A sum of squares for an Anderson impurity model on two triangles that share a side

The operator cᵢσ removes an electron of spin σ, with nᵢσ = c†ᵢσcᵢσ and nᵢ = nᵢ↑ + nᵢ↓. Summing over both spins, over all sites and over the bonds 1–2, 1–3, 2–3, 2–4, 3–4, H = −Σ t(c†ᵢσcⱼσ + h.c.) + Σ U nᵢ↑nᵢ↓ + Σ ε nᵢ. There are N particles. Enclose the lowest eigenvalue E₀ for
  (a) t = 1 on 2–4, 3–4 and 3 elsewhere; U = 2 on site 2 and 0 elsewhere; ε = −3 on site 2 and 0 elsewhere; N = 4
  (b) t = 1; U = 2 on site 2 and 0 elsewhere; ε = −1 on site 2 and 0 elsewhere; N = 3

Bounds are rounded outwards (lower ones down, upper ones up). Unless stated otherwise, percentages come from the rounded numbers as printed.

(a) The aim is to write the energy as a constant plus squares A†A, whose means cannot be negative. H is unchanged by complex conjugation and ↑ ↔ ↓. Average the ground state over the group that these generate, and write ≃ between operators that then have equal means. Then H ≃ −6n₂↑ − 12c†₁↑c₂↑ − 12c†₁↑c₃↑ − 12c†₂↑c₃↑ − 4c†₂↑c₄↑ − 4c†₃↑c₄↑ + 2n₂↑n₂↓. Take
  A₁ = 9c₁↑ − 4c₂↑ − 6c₃↑ + 3c₄↑ − n₂↓c₂↑
    A₁†A₁ = 81n₁↑ + 16n₂↑ + 36n₃↑ + 9n₄↑ + 9n₂↑n₂↓ − (36c†₁↑c₂↑ + 54c†₁↑c₃↑ − 27c†₁↑c₄↑ − 24c†₂↑c₃↑ + 12c†₂↑c₄↑ + 18c†₃↑c₄↑ + 9n₂↓c†₁↑c₂↑ − 6n₂↓c†₂↑c₃↑ + 3n₂↓c†₂↑c₄↑ + h.c.) ≃ 81n₁↑ + 16n₂↑ + 36n₃↑ + 9n₄↑ − 72c†₁↑c₂↑ − 108c†₁↑c₃↑ + 54c†₁↑c₄↑ + 48c†₂↑c₃↑ − 24c†₂↑c₄↑ − 36c†₃↑c₄↑ + 9n₂↑n₂↓ − 18n₂↑c†₁↓c₂↓ + 12n₂↑c†₂↓c₃↓ − 6n₂↑c†₂↓c₄↓
  A₂ = 9c†₁↑ + 12c†₂↑ + 10c†₃↑ + 3c†₄↑ − n₂↓c†₂↑
    A₂†A₂ = 334 − 81n₁↑ − 144n₂↑ − 23n₂↓ − 100n₃↑ − 9n₄↑ + 23n₂↑n₂↓ − (108c†₁↑c₂↑ + 90c†₁↑c₃↑ + 27c†₁↑c₄↑ + 120c†₂↑c₃↑ + 36c†₂↑c₄↑ + 30c†₃↑c₄↑ − 9n₂↓c†₁↑c₂↑ − 10n₂↓c†₂↑c₃↑ − 3n₂↓c†₂↑c₄↑ + h.c.) ≃ 334 − 81n₁↑ − 167n₂↑ − 100n₃↑ − 9n₄↑ − 216c†₁↑c₂↑ − 180c†₁↑c₃↑ − 54c†₁↑c₄↑ − 240c†₂↑c₃↑ − 72c†₂↑c₄↑ − 60c†₃↑c₄↑ + 23n₂↑n₂↓ + 18n₂↑c†₁↓c₂↓ + 20n₂↑c†₂↓c₃↓ + 6n₂↑c†₂↓c₄↓
  A₃ = 3n₂↓ − 8c†₂↓c₃↓ + 2n₂↑n₂↓
    A₃†A₃ = 9n₂↓ + 64n₃↓ + 16n₂↑n₂↓ − 64n₂↓n₃↓ − (24c†₂↓c₃↓ + 16n₂↑c†₂↓c₃↓ + h.c.) ≃ 9n₂↑ + 64n₃↑ − 48c†₂↑c₃↑ + 16n₂↑n₂↓ − 64n₂↑n₃↑ − 32n₂↑c†₂↓c₃↓
Let W = A₁†A₁ + A₂†A₂ + A₃†A₃, and compare it with the energy term by term:
operator | coefficient in W | in 24H
c†₁↑c₂↑ | −72 − 216 = −288 | −288
c†₁↑c₃↑ | −108 − 180 = −288 | −288
c†₂↑c₃↑ | 48 − 240 − 48 = −240 | −288
c†₂↑c₄↑ | −24 − 72 = −96 | −96
c†₃↑c₄↑ | −36 − 60 = −96 | −96
n₂↑n₂↓ | 9 + 23 + 16 = 48 | 48
n₂↑ | 16 − 167 + 9 = −142 | −144
n₁↑ | 81 − 81 = 0 | 0
c†₁↑c₄↑ | 54 − 54 = 0 | 0
n₂↑c†₁↓c₂↓ | −18 + 18 = 0 | 0
n₃↑ | 36 − 100 + 64 = 0 | 0
n₂↑c†₂↓c₃↓ | 12 + 20 − 32 = 0 | 0
n₄↑ | 9 − 9 = 0 | 0
n₂↑c†₂↓c₄↓ | −6 + 6 = 0 | 0
n₂↑n₃↑ | −64 | 0
1 | 334 | 0
So 24H ≃ W − 334 − 2n₂↑ − 48c†₂↑c₃↑ + 64n₂↑n₃↑. As ⟨W⟩ ≥ 0 and products of n's have means in [0, 1] and the other terms in [−½, ½], E₀ ≥ (−334 − 2 − 24)/24 = −15.

For an upper bound, fill the orthogonal orbitals (3, 4, 3, 1) and (−1, 0, 0, 3) with both spins. Then γᵢⱼ = ⟨c†ᵢcⱼ⟩ for one spin is the sum of vᵢvⱼ/|v|² over the orbitals v, so γ₁₁ = 5/14, γ₂₂ = 16/35, γ₃₃ = γ₁₃ = 9/35, γ₄₄ = 13/14, γ₁₂ = γ₂₃ = 12/35, γ₂₄ = 4/35, γ₃₄ = 3/35. By Wick's theorem, ⟨nᵢnⱼ⟩ = γᵢᵢγⱼⱼ − γᵢⱼ², without the last term for opposite spins, so ⟨n₂↑n₂↓⟩ = 256/1225. This gives −24·(12/35) − 12·(9/35) − 4·(4/35) − 4·(3/35) = −424/35 from the hopping, 2·(256/1225) = 512/1225 from the interaction and −6·(16/35) = −96/35 from the site terms. So ⟨H⟩ ≤ −14.4391.

Hence −15 ≤ E₀ ≤ −14.4391, a gap of 4.6% of the energy that the trial state gains by hopping (12.114). Numerically (uncertified) E₀ ≈ −14.4613, so the lower bound has 96% of the slack. Of the unrounded lower bound's slack in the ground state, in shares rounded to add up, the squares in turn hold 8%, 4%, 22%, and the leftover terms 66%.

(b) H is unchanged by complex conjugation, ↑ ↔ ↓ and the site permutation (1 4). Average the ground state over the group that these generate, and write ≃ between operators that then have equal means. Then H ≃ −2n₂↑ − 8c†₁↑c₂↑ − 8c†₁↑c₃↑ − 4c†₂↑c₃↑ + 2n₂↑n₂↓. Take
  A₁ = 8c₁↑ − 5c₂↑ − 6c₃↑ + 7c₄↑ − 2n₂↓c₂↑
    A₁†A₁ = 64n₁↑ + 25n₂↑ + 36n₃↑ + 49n₄↑ + 24n₂↑n₂↓ − (40c†₁↑c₂↑ + 48c†₁↑c₃↑ − 56c†₁↑c₄↑ − 30c†₂↑c₃↑ + 35c†₂↑c₄↑ + 42c†₃↑c₄↑ + 16n₂↓c†₁↑c₂↑ − 12n₂↓c†₂↑c₃↑ + 14n₂↓c†₂↑c₄↑ + h.c.) ≃ 113n₁↑ + 25n₂↑ + 36n₃↑ − 150c†₁↑c₂↑ − 180c†₁↑c₃↑ + 112c†₁↑c₄↑ + 60c†₂↑c₃↑ + 24n₂↑n₂↓ − 60n₂↑c†₁↓c₂↓ + 24n₂↑c†₂↓c₃↓
  A₂ = 7c†₁↑ + 11c†₂↑ + 10c†₃↑ + 8c†₄↑ − 2n₂↓c†₂↑
    A₂†A₂ = 334 − 49n₁↑ − 121n₂↑ − 40n₂↓ − 100n₃↑ − 64n₄↑ + 40n₂↑n₂↓ − (77c†₁↑c₂↑ + 70c†₁↑c₃↑ + 56c†₁↑c₄↑ + 110c†₂↑c₃↑ + 88c†₂↑c₄↑ + 80c†₃↑c₄↑ − 14n₂↓c†₁↑c₂↑ − 20n₂↓c†₂↑c₃↑ − 16n₂↓c†₂↑c₄↑ + h.c.) ≃ 334 − 113n₁↑ − 161n₂↑ − 100n₃↑ − 330c†₁↑c₂↑ − 300c†₁↑c₃↑ − 112c†₁↑c₄↑ − 220c†₂↑c₃↑ + 40n₂↑n₂↓ + 60n₂↑c†₁↓c₂↓ + 40n₂↑c†₂↓c₃↓
  A₃ = n₂↓ − 2c†₂↓c₃↓ + n₂↑n₂↓
    A₃†A₃ = n₂↓ + 4n₃↓ + 3n₂↑n₂↓ − 4n₂↓n₃↓ − (2c†₂↓c₃↓ + 2n₂↑c†₂↓c₃↓ + h.c.) ≃ n₂↑ + 4n₃↑ − 4c†₂↑c₃↑ + 3n₂↑n₂↓ − 4n₂↑n₃↑ − 4n₂↑c†₂↓c₃↓
Let W = A₁†A₁ + A₂†A₂ + 16A₃†A₃:
operator | in W | in 60H
c†₁↑c₂↑ | −150 − 330 = −480 | −480
c†₁↑c₃↑ | −180 − 300 = −480 | −480
c†₂↑c₃↑ | 60 − 220 + 16·(−4) = −224 | −240
n₂↑n₂↓ | 24 + 40 + 16·3 = 112 | 120
n₂↑ | 25 − 161 + 16 = −120 | −120
n₁↑ | 113 − 113 = 0 | 0
c†₁↑c₄↑ | 112 − 112 = 0 | 0
n₂↑c†₁↓c₂↓ | −60 + 60 = 0 | 0
n₃↑ | 36 − 100 + 16·4 = 0 | 0
n₂↑c†₂↓c₃↓ | 24 + 40 + 16·(−4) = 0 | 0
n₂↑n₃↑ | 16·(−4) = −64 | 0
1 | 334 | 0
So 60H ≃ W − 334 − 16c†₂↑c₃↑ + 8n₂↑n₂↓ + 64n₂↑n₃↑. Thus E₀ ≥ (−334 − 8)/60 = −57/10 = −5.7.

For an upper bound, take the product (unnormalized; a ket lists its sites' occupations 0, ↑, ↓ or 2, and its own creation operators stand in the order of those sites, ↑ before ↓):
  4|200⟩ + 5|↑↓0⟩ + 4|↑0↓⟩ − 5|↓↑0⟩ − 4|↓0↑⟩ + 4|020⟩ + 5|0↑↓⟩ − 5|0↓↑⟩ + 4|002⟩ on sites 1, 2 and 3, with ⟨c†₁↑c₂↑⟩ = ⟨c†₁↓c₂↓⟩ = ⟨c†₂↑c₃↑⟩ = ⟨c†₂↓c₃↓⟩ = 1/3, ⟨c†₁↑c₃↑⟩ = ⟨c†₁↓c₃↓⟩ = 19/60, ⟨n₂↑n₂↓⟩ = 4/45, ⟨n₂↑⟩ = ⟨n₂↓⟩ = 11/30
  |↑⟩ on site 4
The blocks are created one after another. Between two of them, hopping has mean 0, and densities are independent. This gives −8·(1/3) − 4·(19/60) = −59/15 from the hopping, 2·(4/45) = 8/45 from the interaction and −2·(11/30) = −11/15 from the site terms. So ⟨H⟩ = −202/45 ≤ −4.4888.

Hence −5.7 ≤ E₀ ≤ −4.4888, a gap of 31% of the energy that the trial state gains by hopping (3.933). Numerically E₀ ≈ −5.5931, so the upper bound has 91% of the slack. The squares hold 5%, 9%, 28%, and the leftover terms 58%.